Bounding an observable with 2-RDM conditions: 4 electrons in 5 orbitals of the cation [CH+]=BC with its B–C3 bond stretched to 3.80 Å

The cation C₂H₄B⁺ (SMILES [CH+]=BC, with its heavy atoms numbered from the left), with its B–C3 bond stretched from 1.48 to 3.80 Å. Its heavy atoms lie along y. Bond lengths in Å: C1–B 1.40. We keep 4 electrons in 5 atom-centred combinations of RHF/cc-pVDZ orbitals, and freeze the other 16. They are 1 = px(C1), 2 = px(B), 3 = sp(B), 4 = pz(B), 5 = py(C3).

H = Σ h_pq E_pq + ½ Σ (pq|rs)(E_pq E_rs − δ_qr E_ps), where E_pq = a_p†a_q + b_p†b_q, and a and b annihilate up and down electrons. Our bounds are for this finite model, defined by these rounded integrals, with h_pq = h_qp, (pq|rs) = (qp|rs) = (rs|pq) and all others zero. All energies are in millihartree.
h11 = −1479, h22 = −1427, h33 = −1518, h44 = −1424, h55 = −841, h12 = −123, h35 = −30
(11|11) = 608, (11|22) = 311, (11|33) = 248, (11|44) = 296, (11|55) = 108, (22|22) = 500, (22|33) = 438, (22|44) = 446, (22|55) = 149, (33|33) = 498, (33|44) = 440, (33|55) = 183, (44|44) = 495, (44|55) = 150, (55|55) = 617
(12|12) = 6, (13|13) = 3, (14|14) = 1, (23|23) = 69, (24|24) = 26, (34|34) = 73, (35|35) = 2
(11|12) = −7, (11|35) = −2, (22|12) = −2, (22|35) = −5, (33|12) = −12, (33|35) = −5, (44|12) = −3, (44|35) = −5, (55|12) = −3, (55|35) = −15
(13|23) = −9, (15|23) = 1

We want two-sided bounds on A = S1·S5, the spin correlation of px(C1) and py(C3), in the lowest singlet. Which conditions matter for it? The variational 2-RDM (two-electron reduced density matrix) lower bound, or bootstrap, is a semidefinite program. Its unknowns are the one- and two-body moments (expectation values), and it minimizes ⟨H⟩ under conditions that the true state meets. The moments that it finds, the minimizer, need not be those of any state. They can be taken real, and averaged over spin rotations and the changes of orbitals' signs that leave H unchanged. We start with the sum rules ⟨N⟩ = 4, ⟨E_pq N⟩ = 4⟨E_pq⟩ and ⟨S²⟩ = 0, and with ⟨O†O⟩ ≥ 0 for every O that removes two electrons (the P condition), adds two (Q) or moves one (G). To bound A, we minimize ⟨A⟩ or ⟨−A⟩ instead, with the ceiling ⟨H⟩ ≤ −4153.06, which is just above the energy of the trial state. At each step we try further conditions, going on to larger ones, up to a limit, if none gains much. We shortlist them by their results, and from that list keep the cheapest that narrows the range at least three quarters as much as the best. Tables also give the gain in the energy bound.

For orbital 1, say, α1 = a1†a1, β1 = b1†b1, α1′ = 1 − α1, n1 = E11, q1 = n1 − 1, S1 is its spin, and s1 and d1 project on single and double occupation. A configuration lists the number of electrons in each orbital. We compare with a trial state, here the lowest singlet eigenvector, at −4153.071. Its main configurations, with their weights rounded down, are 20200 31.1%, 11200 28.6%, 11101 21.3%, 20101 13.0%, 02101 1.7%, 02200 1.6%. Numbers are computed in floating point unless they are called proved. Proved bounds are rounded outwards. Unproved energies and gains can be off by 1 in their last digit, as we round them so that they add up. Working uses the printed numbers, an expectation value given without working uses the unrounded moments, and a 0 may be a small number rounded.

The trial state has ⟨A⟩ = 0.0235. Adding λA to H, made Hermitian, would change its energy by λ⟨A⟩ − ½χλ² to second order, with χ = 0.178 per hartree. So actual states with a small extra energy g can shift ⟨A⟩ by about √(2χg). P, Q and G bound the energy by −4158.551, which is g = 5.491 below the ceiling, and that suggests a range of ±0.0442. Diagonalizing H + λA for all λ shows that actual singlet states within that g shift it by −0.0493 and +0.0435 at most.

Step 1. The range is −0.0486 to 0.0719, a width of 0.1205. We always look at the end that is further from the trial state's value. Here that is the lower end, the minimizer of ⟨A⟩. We show a few of the moments, rounded, in units of 10⁻⁴. We mostly pick ones that differ a lot from the trial state's, or that A or a test below depends on.
moment | meaning | trial state | minimizer
q3 | excess electrons in sp(B) | 5922 | 6150
s2 | px(B) singly occupied | 5104 | 4864
n4n5 | electrons in pz(B) times electrons in py(C3) | 1 | 504
q3n5 | excess electrons in sp(B) times electrons in py(C3) | −50 | −374
S1·S5 | spin correlation of px(C1) and py(C3) | 235 | −486
S2·S5 | spin correlation of px(B) and py(C3) | −276 | 168
E43² | a pair from sp(B) to pz(B) | −2016 | −2789
Against the trial state, the minimizer changes the terms of H that move no electrons by −4.14. Among the others, it saves most on moving a pair from sp(B) to pz(B) (−5.64), then a pair from px(B) to sp(B) (−4.59).

To find the numbered tests, we scan thousands of simple inequalities at the minimizer, and pick a few that it breaks, favouring short ones with a large estimated gain.

Erdahl's T1 condition is ⟨O†O + OO†⟩ ≥ 0 for any sum O of products of three annihilators. The three-body terms cancel.
(1) This tests the amplitude for moving an electron from sp(B) to py(C3) with the T1 operators u = a3a5b5, v = a3a4b4 and w = a4b4a5, writing (u,v) for ⟨u†v + vu†⟩.
(u,u) = ⟨α3α5β5 + α3′α5′β5′⟩ = ⟨1 − α3 − α5 − β5 + α3α5 + α3β5 + α5β5⟩ = 10000 − 8075 − 1807 − 1807 + 29 + 1590 + 22 = −48, which is already impossible
(v,v) = ⟨α3α4β4 + α3′α4′β4′⟩ = ⟨1 − α3 − α4 − β4 + α3α4 + α3β4 + α4β4⟩ = 10000 − 8075 − 298 − 298 + 31 + 28 + 298 = 1686
(w,w) = ⟨α4β4α5 + α4′β4′α5′⟩ = ⟨1 − α4 − β4 − α5 + α4β4 + α4α5 + β4α5⟩ = 10000 − 298 − 298 − 1807 + 298 + 120 + 132 = 8147
(u,v) = ⟨a5†b5†b4a4⟩ = −77
(u,w) = ⟨−a4†b4†b5a3⟩ = 656
(v,w) = ⟨−a5†a3 + a5†a3α4 + a5†a3β4⟩ = −3228 + (−61) + (−60) = −3349
For O = 9u − 3v − 2w, (O,O) = 81(−48) + 9(1686) + 4(8147) − 54(−77) − 36(656) + 12(−3349) = −15772, which is impossible. The trial state gives 7570.

(2) X = α1 + α2 − β2 takes integer values, so X(X − 1) ≥ 0.
⟨½X(X − 1)⟩ = ⟨β2 + α1α2 − α1β2 − α2β2⟩ = 2800 + 1 − 2474 − 368 = −41, which is impossible. The trial state gives 27.7.

(3) An orbital that is empty or doubly occupied acts as a spin ½ (Anderson's pseudospin), which adding a pair flips. W = ¼[(n4 − 1)(n5 − 1) − (E45² + E54²)] is a product of the pseudospins of pz(B) and py(C3). It is ¼ or −¾ if neither is singly occupied, and otherwise 0. So W ≤ ¼(1 − s5).
⟨¼(1 − s5) − W⟩ = ⟨¼ n4 + ½ d5 − ¼ n4n5 + ½ E54²⟩ = ¼(596) + ½(22) − ¼(504) + ½(−154) = −43, which is impossible. The trial state gives 32.

T2 is like T1, but for products of a creator followed by two annihilators. Braces limit O to some orbitals. Three sets in braces give the orbitals for each of O's three factors. Doublet or quartet limits O to that spin. We can ask that a few orbitals have a positive reduced density matrix, with only the electron numbers and spins that the other orbitals can complete. Its higher moments are new unknowns, shared with any other condition on those orbitals. The Brillouin conditions are ⟨[H, E_pq]⟩ = 0, which holds in any eigenstate. The stability condition is ⟨[O†, [H, O]]⟩ ≥ 0 for every combination O of the E_pq, which keeps N and S and so can't lower the energy.
A condition's cost is its number of Lagrange multipliers: one for an equation or inequality, and r(r + 1)/2 for each spin block with r rows, which makes 1000 for P, Q and G.
To search for good orbitals for a type of condition, we estimate the gains of many choices for the end that we look at, solve with up to three of the most promising, and list the best for that end. Other candidates may just take the orbitals of a numbered test. In all we solve with 14 conditions, and list 9.
condition | cost | energy gain | least ⟨A⟩ | greatest ⟨A⟩ | width
(2) alone | 1 | 0.000 | −0.0444 | 0.0719 | 0.1163
(3) alone | 1 | 0.007 | −0.0456 | 0.0719 | 0.1175
Brillouin conditions | 10 | 0.000 | −0.0486 | 0.0709 | 0.1195
density matrix of {4,5} | 15 | 0.441 | −0.0418 | 0.0695 | 0.1113
T2 on {1,2} | 39 | 0.010 | −0.0388 | 0.0719 | 0.1107
doublet T1 on {1}{1,3,5}{2,3,5} | 66 | 1.457 | −0.0327 | 0.0684 | 0.1011
density matrix of {3,4,5} | 91 | 1.288 | −0.0223 | 0.0631 | 0.0854
T1 on {1,2,3,5} | 220 | 2.365 | −0.0233 | 0.0637 | 0.0870
stability condition | 325 | 0.000 | −0.0486 | 0.0719 | 0.1205
The Brillouin conditions close 0% of the energy gap, and 1% of the range. We keep the density matrix of {3,4,5}.

Step 2. We look at the lower end, the minimizer of ⟨A⟩.
moment | meaning | trial state | minimizer
s1 | px(C1) singly occupied | 5104 | 5218
s2 | px(B) singly occupied | 5104 | 5033
S1·S5 | spin correlation of px(C1) and py(C3) | 235 | −223
S2·S5 | spin correlation of px(B) and py(C3) | −276 | 124
E32² | a pair from px(B) to sp(B) | −704 | −1121

(4) This tests the amplitude for moving two electrons from px(C1) and px(B) to sp(B) with the T1 operators u = a1b1a2 and v = a1a3b3.
(u,u) = ⟨α1β1α2 + α1′β1′α2′⟩ = ⟨1 − α1 − β1 − α2 + α1β1 + α1α2 + β1α2⟩ = 10000 − 7091 − 7091 − 2889 + 4482 + 24 + 2553 = −12, which is already impossible
(v,v) = ⟨α1α3β3 + α1′α3′β3′⟩ = ⟨1 − α1 − α3 − β3 + α1α3 + α1β3 + α3β3⟩ = 10000 − 7091 − 8015 − 8015 + 5864 + 5803 + 6297 = 4843
(u,v) = ⟨−a3†b3†b1a2⟩ = −376
For O = 15u + v, (O,O) = 225(−12) + 4843 + 30(−376) = −9137, which is impossible. The trial state gives 6439.

(5) Let T = S1 + S2 + S4, the spin of px(C1), px(B) and pz(B), and X = s1 − s2 − s4. If just 1 is singly occupied, X = 1 and a spin is left over, so T² ≥ ¾. Otherwise X ≤ 0. So T² ≥ ¾X.
⟨T² − ¾X⟩ = ⟨(3/2) s2 + (3/2) s4 + 2 S1·S2 + 2 S1·S4 + 2 S2·S4⟩ = (3/2)(5033) + (3/2)(4) + 2(−3794) + 2(11) + 2(−11) = −32.5, which is impossible. The trial state gives 83.

We solve with 10 conditions, and list 7.
condition | cost | energy gain | least ⟨A⟩ | greatest ⟨A⟩ | width
(5) alone | 1 | 0.000 | −0.0215 | 0.0631 | 0.0846
Brillouin conditions | 10 | 0.000 | −0.0222 | 0.0625 | 0.0847
T1 on {1,2,3} | 37 | 1.843 | −0.0124 | 0.0548 | 0.0672
density matrix of {1,2,3} | 91 | 3.445 | 0.0066 | 0.0391 | 0.0325
quartet T2 on {1,2,5}†{1,3,5}{2,3,5} | 171 | 3.117 | 0.0020 | 0.0437 | 0.0417
T1 on {1,2}{1,3,5}{2,3,5} | 181 | 2.852 | 0.0002 | 0.0464 | 0.0462
density matrices of {1,2,3}, {1,2,4} and {1,2,5} | 273 | 3.851 | 0.0133 | 0.0354 | 0.0221
We keep the density matrix of {1,2,3}.

T2′ extends T2 by letting each of its two squares add its own single annihilators, on any of the same orbitals, to O.
For comparison, we add whole conditions to P, Q and G in place of ours.
condition | cost | energy gap | width | width with the Brillouin conditions too
all of T1 | 875 | 0.822 | 0.0383 | 0.0381
all of T2′ | 10455 | 0.010 | 0.0054 | 0.0054

For the conditions that we kept, the Lagrange multipliers write A and −A as constants plus terms with nonnegative expectation values (sum-of-squares certificates, too long to print). Rounding them and the trial state, checking in exact arithmetic and rounding the result outwards proves 0.0066 ≤ ⟨A⟩ ≤ 0.0391.